The third electron miniband of a GaAs/AlGaAs superlattice with eight layers in 30 nm

At zero in-plane momentum, an electron's envelope u(z) has H = −(d/dz) p (d/dz) + V, with p = (38.1/m) meV nm² for a relative mass m. These model layers repeat without end:

layer | material | d (nm) | V (meV) | m
1 | Al0.2Ga0.8As | 4 | 165 | 0.084
2 | GaAs | 5 | 0 | 0.067
3 | Al0.4Ga0.6As | 4 | 330 | 0.1
4 | GaAs | 4 | 0 | 0.067
5 | Al0.3Ga0.7As | 2.5 | 250 | 0.092
6 | GaAs | 4 | 0 | 0.067
7 | Al0.2Ga0.8As | 2.5 | 165 | 0.084
8 | GaAs | 4 | 0 | 0.067

Enclose miniband 3 for all Bloch vectors, in meV.

All bounds are rounded outwards (lower ones down, upper ones up). Widths, gaps and percentages come from the printed bounds.

A free (Neumann) cut lets u jump, so it can only lower the levels. A hard (Dirichlet) one forces u = 0, and can only raise them. Neither leaves any dependence on the Bloch vector. Cutting all eight interfaces leaves boxes with levels V + p(jπ/d)², from j = 0 if free and j = 1 if hard. Here p ≈ 453.6, 568.7, 381.0, 568.7, 414.13, 568.7, 453.6, 568.7 and pπ²/d² ≈ 279.8, 224.5, 235.0, 350.8, 654.0, 350.8, 716.3, 350.8. Rounded outwards, the free levels start 0, 0, 0, 0 and the hard ones 225, 351, 351, 351.

Cutting through the middles of layers 1, 3, 5 and 7 leaves four wells.

between layers | lowest free levels ≥ | lowest hard levels ≤
1 and 3 | 64.5, 226.1 | 82.6, 328.4
3 and 5 | 86.3 | 121.0, 484.4
5 and 7 | 63.0, 266.0 | 128.7
7 and 1 | 59.5, 225.9 | 113.3, 451.3

Sorted, these put miniband 3 in [64.5, 121.0] and miniband 4 above 86.3, which doesn't separate them.

Each level is certified by a count. A layer's solution with end values u and w gives ⟨H − E⟩ = a(u² + w²) − 2buw, where q = √(|E − V|/p), a = pq cot qd and b = pq/sin qd (hyperbolic if E < V). Adding these forms gives an exact Schur complement, a cyclic matrix in which neighbouring interfaces couple by −b (the last by +b if u is antiperiodic). So the levels below E number Σ ⌊qd/π⌋, over layers with E > V, plus that matrix's negative pivots (Wittrick–Williams).

By Floquet theory the bottom of miniband 3 is the third periodic level. At E = 94.2, with p and q unrounded in the later columns:

layer | E − V | q | qd | a | b
1 | −70.8 | 0.3951 | 1.580 | 195.07 | 77.06
2 | 94.2 | 0.4070 | 2.035 | −115.89 | 258.84
3 | −235.8 | 0.7867 | 3.147 | 300.84 | 25.82
4 | 94.2 | 0.4070 | 1.628 | −13.26 | 231.83
5 | −155.8 | 0.6134 | 1.533 | 278.83 | 114.99
6 | 94.2 | 0.4070 | 1.628 | −13.26 | 231.83
7 | −70.8 | 0.3951 | 0.988 | 236.92 | 154.97
8 | 94.2 | 0.4070 | 1.628 | −13.26 | 231.83

From the interface before layer 1, the diagonal is 181.81, 79.18, 184.95, 287.58, 265.57, 265.57, 223.66, 223.66 and the corner entry −231.83. These rounded entries have pivots 182, 46.5, −1255, 288, 79.0, 98.3, −323, 2.9, of the same signs as the exact ones, so the count is 0 + 2 = 2 and the bottom is above 94.2.

The top of miniband 3 is the third antiperiodic level. At E = 96.1:

layer | E − V | q | qd | a | b
1 | −68.9 | 0.3898 | 1.559 | 193.15 | 77.81
2 | 96.1 | 0.4111 | 2.055 | −123.09 | 264.19
3 | −233.9 | 0.7835 | 3.134 | 299.66 | 26.04
4 | 96.1 | 0.4111 | 1.644 | −17.23 | 234.40
5 | −153.9 | 0.6096 | 1.524 | 277.61 | 115.47
6 | 96.1 | 0.4111 | 1.644 | −17.23 | 234.40
7 | −68.9 | 0.3898 | 0.974 | 235.51 | 155.61
8 | 96.1 | 0.4111 | 1.644 | −17.23 | 234.40

From the interface before layer 1, the diagonal is 175.92, 70.06, 176.57, 282.43, 260.38, 260.38, 218.28, 218.28 and the corner entry 234.40. These rounded entries have pivots 176, 35.6, −1782, 283, 66.1, 58.7, −718, −2.7, of the same signs as the exact ones, so the count is 0 + 3 = 3 and the top is below 96.1.

Bisecting on the same count gives the levels for each choice of cut:

cut at | bottom ≥ | top ≤ | excess over the last row's width | time
every interface | 0 | 351 | 2.0×10⁴% | –
every barrier | 64.5 | 121.0 | 3147% | 0.3 s
middle of layer 1 only | 90.57 | 97.58 | 303% | 64 ms on average
middle of layer 2 only | 82.4 | 115.6 | 1808% | –
middle of layer 3 only | 93.58 | 96.47 | 66% | –
middle of layer 4 only | 90.5 | 106.3 | 808% | –
middle of layer 5 only | 88.7 | 116.0 | 1469% | –
middle of layer 6 only | 81.9 | 101.4 | 1021% | –
middle of layer 7 only | 77.2 | 102.9 | 1377% | –
middle of layer 8 only | 89.1 | 109.8 | 1090% | –
no cut | 94.28 | 96.02 | – | 45 ms

The free cut in layer 7 loses about 17 at the bottom. Adding γu² just after it and subtracting γu² just before it changes nothing in the uncut crystal, but makes the bound 90.95 at γ = 430, 94.28 at γ = 850 and 93.21 at γ = 1700 meV nm. These γ are chosen from the uncut crystal's edge state, as about half, once and twice its p(du/dz)/u ≈ 853 there.

With no cut, the bottom is also at most 94.29 and the top at least 96.01, so the width lies in [1.72, 1.74]. Miniband 2 ends in [75.36, 75.37], so the gap below lies in [18.91, 18.93]. Miniband 4 starts in [116.00, 116.01], so the gap above lies in [19.98, 20.00].